Bounds from concavity in the extended Hubbard model on a chain with four-rings, hexagons and four sites per cell at n = 1

Spin-½ electrons move on an infinite one-dimensional lattice with sites A, B, C and D in each cell. Each cell's bonds, with the far end's cell offset in brackets, are of three types:
  α: A–C, A–D
  β: B–C, D–B(1)
  γ: A–D(1), C–A(1)
Coordination numbers are 4 for A, 2 for B, and 3 for C and D.

  H = Σ_bonds [−t T_ij + V q_i q_j] + Σ_sites (U/2) q_i²,

with T_ij = Σ_σ (c†_iσ c_jσ + h.c.) and q_i = n_i − 1. Here t = 1, V = 1.5 and U = 2. There is n = 1 electron per site, and e is the ground-state energy per site. What do energy bounds at other values of U prove about w = ⟨∂H/∂U⟩ per site, in any ground state at U = 2?

Bounds on e and w are rounded outwards (lower ones down, upper ones up). Gaps come from the printed numbers.

Here w = 0.125⟨q_i² on A⟩ + 0.125⟨q_i² on B⟩ + 0.25⟨q_i² on C and D⟩, averaged over equivalent terms. The ground state at U = 2 is a trial state at any other U, so e(U) ≤ e(2) + (U − 2)w. A lower bound at a larger U therefore limits w from below, and one at a smaller U from above.

Lower bounds come from Anderson's argument. In a symmetry-averaged state equivalent terms have equal means, so one cell of H has the same mean as any cluster operator h with the same total coefficient for each type of term. That mean is at least the lowest level of h over all particle numbers. The equivalent sites are C ~ D. The coefficients are optimized on the sites A0 B0 C0 A1, and then on A0 B0 C0 A1 D1 B2 C2, there with T_ij and S_i·S_j allowed on further pairs (S_i the spin at i), in 2 s a point. Sites are named by position, so B1 is site B of cell 1. Upper bounds are from matrix-product states of bond dimension up to 56. The gap between the two is given relative to the energy that the upper bound gains over uncorrelated sites, filled at random so as to minimize just the on-site terms. These have energy 0.

At U = 2, with sites numbered from 1 as listed, the coefficients on four sites round to
  h = −2 T_13 − 2 T_23 − 2 T_34 + 0.5 q_1² + 0.5 q_4² + q_2² + 2 q_3² + 3 q_1 q_3 + 3 q_2 q_3 + 3 q_3 q_4.
With 0, 1, 2, … electrons the lowest levels are about 13.00, 0.62, −8.102, −7.20, −6.92, −7.20, −8.102, 0.62, 13.00. The proved minimum gives e ≥ −8.1023/4 ≥ −2.026.

At U = 4, the coefficients on four sites round to
  h = −2 T_13 − 2 T_23 − 2 T_34 + q_1² + q_4² + 2 q_2² + 4 q_3² + 3 q_1 q_3 + 3 q_2 q_3 + 3 q_3 q_4.
The levels are about 17.00, 2.78, −5.03, −5.23, −5.498, −5.23, −5.03, 2.78, 17.00. The proved minimum gives e ≥ −5.4984/4 ≥ −1.375.

The table's other lower bounds, including all those on 7 sites, come from separate certificates that are not shown. Unless stated otherwise, what follows uses the better lower bound in each row.
U | lower bound, 4 sites | lower bound, 7 sites | upper bound | gap
0 | −2.863 | −2.722 | – | –
0.5 | −2.649 | −2.502 | – | –
1 | −2.437 | −2.286 | −2.175 | 5.1%
1.5 | −2.230 | −2.075 | – | –
2 | −2.026 | −1.870 | −1.744 | 7.2%
3 | −1.632 | −1.484 | – | –
4 | −1.375 | −1.147 | −0.977 | 17%
6 | −1.090 | −0.830 | – | –
8 | −0.871 | −0.644 | – | –

The chords from U = 2 are:
  to 0: w ≤ (−1.744 + 2.722)/2 ≤ 0.489
  to 0.5: w ≤ (−1.744 + 2.502)/1.5 ≤ 0.506
  to 1: w ≤ (−1.744 + 2.286) ≤ 0.542
  to 1.5: w ≤ (−1.744 + 2.075)/0.5 ≤ 0.662
  to 3: w ≥ (−1.484 + 1.744) ≥ 0.260
  to 4: w ≥ (−1.147 + 1.744)/2 ≥ 0.298
  to 6: w ≥ (−0.830 + 1.744)/4 ≥ 0.228
  to 8: w ≥ (−0.644 + 1.744)/6 ≥ 0.183
So 0.298 ≤ w ≤ 0.489, from U = 4 and 0. The trial state has 0.420 (uncertified). With four sites the range is 0.184 to 0.560. The short chord to 3 is not the best, and over so small a step the gap 0.126 amounts to 0.13 in w.

At U = 1 the best chords go to 3 and 0: w ≥ (−1.484 + 2.175)/2 ≥ 0.345 and w ≤ (−2.175 + 2.722) ≤ 0.547, against 0.441 in the trial state.
At U = 4 the best chords go to 8 and 0.5: w ≥ (−0.644 + 0.977)/4 ≥ 0.083 and w ≤ (−0.977 + 2.502)/3.5 ≤ 0.436, against 0.328 in the trial state.
These two ranges overlap, so they do not prove that w changes at all. Concavity also fills in the table: e(2.5) is at least the average of −1.870 and −1.484, so at least −1.677, and at most −1.744 + 0.5 × (0.489) ≤ −1.499.